Ground state of 20 particles with the logarithmic repulsion −ln r on a ring torus

20 identical classical particles lie on the torus (ρ − 1.25)² + z² = 1 (ρ is the distance from the z axis). Each of the 190 pairs adds v = −ln r, with r the straight-line distance. Enclose the lowest energy E₀ over all configurations.

Bounds are rounded outwards (lower ones down, upper ones up). Gaps come from the printed bounds.

The tangent in r² at r = 3.26 gives v ≥ −0.68173 − 0.047048r² (rounded outwards). All points lie in a ball of squared radius 5.0625, so Σ_pairs r² ≤ 2025, and E₀ ≥ −224.9. A regular 20-gon at ρ = 2.25 has the distances 0.704, 1.391, 2.043, 2.645, 3.182, 3.641, 4.01, 4.28, 4.445, 4.5. Unrounded, they give v = 0.35104, −0.32972, −0.71440, −0.97268, −1.1575, −1.2921, −1.3887, −1.4539, −1.4917, −1.5041, so E₀ ≤ −184.03.

The best of 600 numerical descents (point group D10d), with its particles grouped by place on the meridian, and with distances and energies from the unrounded positions:
particles | ρ | z | azimuths φ (°) | nearest r | Σv within
10 | 2.119 | 0.495 | 0 36 72 108 144 180 216 252 288 324 | 1.191 | −45.305
10 | 2.119 | −0.495 | 18 54 90 126 162 198 234 270 306 342 | 1.191 | −45.305
Pairs between rows add −98.336. The total, verified and rounded up, gives E₀ ≤ −188.946.

Let K(x, x′) = Σ_m K_m(s, s′) cos m(φ − φ′), s being the place on the meridian. If each K_m is a positive semidefinite form in a few functions of s, then Σ_ij K, with i = j included, is a sum of squares. Subtracting it and sharing the one-body terms among the pairs gives E₀ ≥ 190 min [v − 2K(x, x′) + W(x) + W(x′)] with W = −K(x, x)/19. With functions adapted to the trial configuration above, a semidefinite program picks K at sampled positions, and the minimum is then bounded rigorously on small cells that cover all positions. Its dual, the relaxed optimum, is a pair distribution that no configuration need have. The table gives its (uncertified) particle count and mean z in zones cut midway between the rows above, omitting zones with under 0.01 and merging neighbours whose means nearly coincide. Gaps are relative to 20a|v′(a)| = 20.0, with a = 1.19 the median nearest distance.
functions for m = 0, 1, … | relaxed optimum | lower bound | gap | seconds
4 2 1 1 | 20 at −0.01 | −197.39 | 42% | 5.2
6 3 2 2 1 1 | 10.37 at 0.35, 9.63 at −0.38 | −191.07 | 11% | 6.1
8 5 4 3 3 2 2 1 | 10.03 at 0.47, 9.97 at −0.48 | −189.224 | 1.4% | 6.6
10 9 7 6 5 4 3 3 2 2 1 | 10 at 0.49, 10 at −0.49 | −188.971 | 0.13% | 17

A harmonic costs nothing on a thin ring where its own sum vanishes. On the trial's first row of 10, the unrounded angles give Σ_ij cos m(φ − φ′) = 0, 0, 0, 0, 0, 0, 0, 0, 0, 100 for m = 1 to 10. Most of the best kernel's gap of 0.025 is lost in passing from sampled positions to whole cells.

In all, −188.971 ≤ E₀ ≤ −188.946, a gap of 0.13% against the tangent's 180%.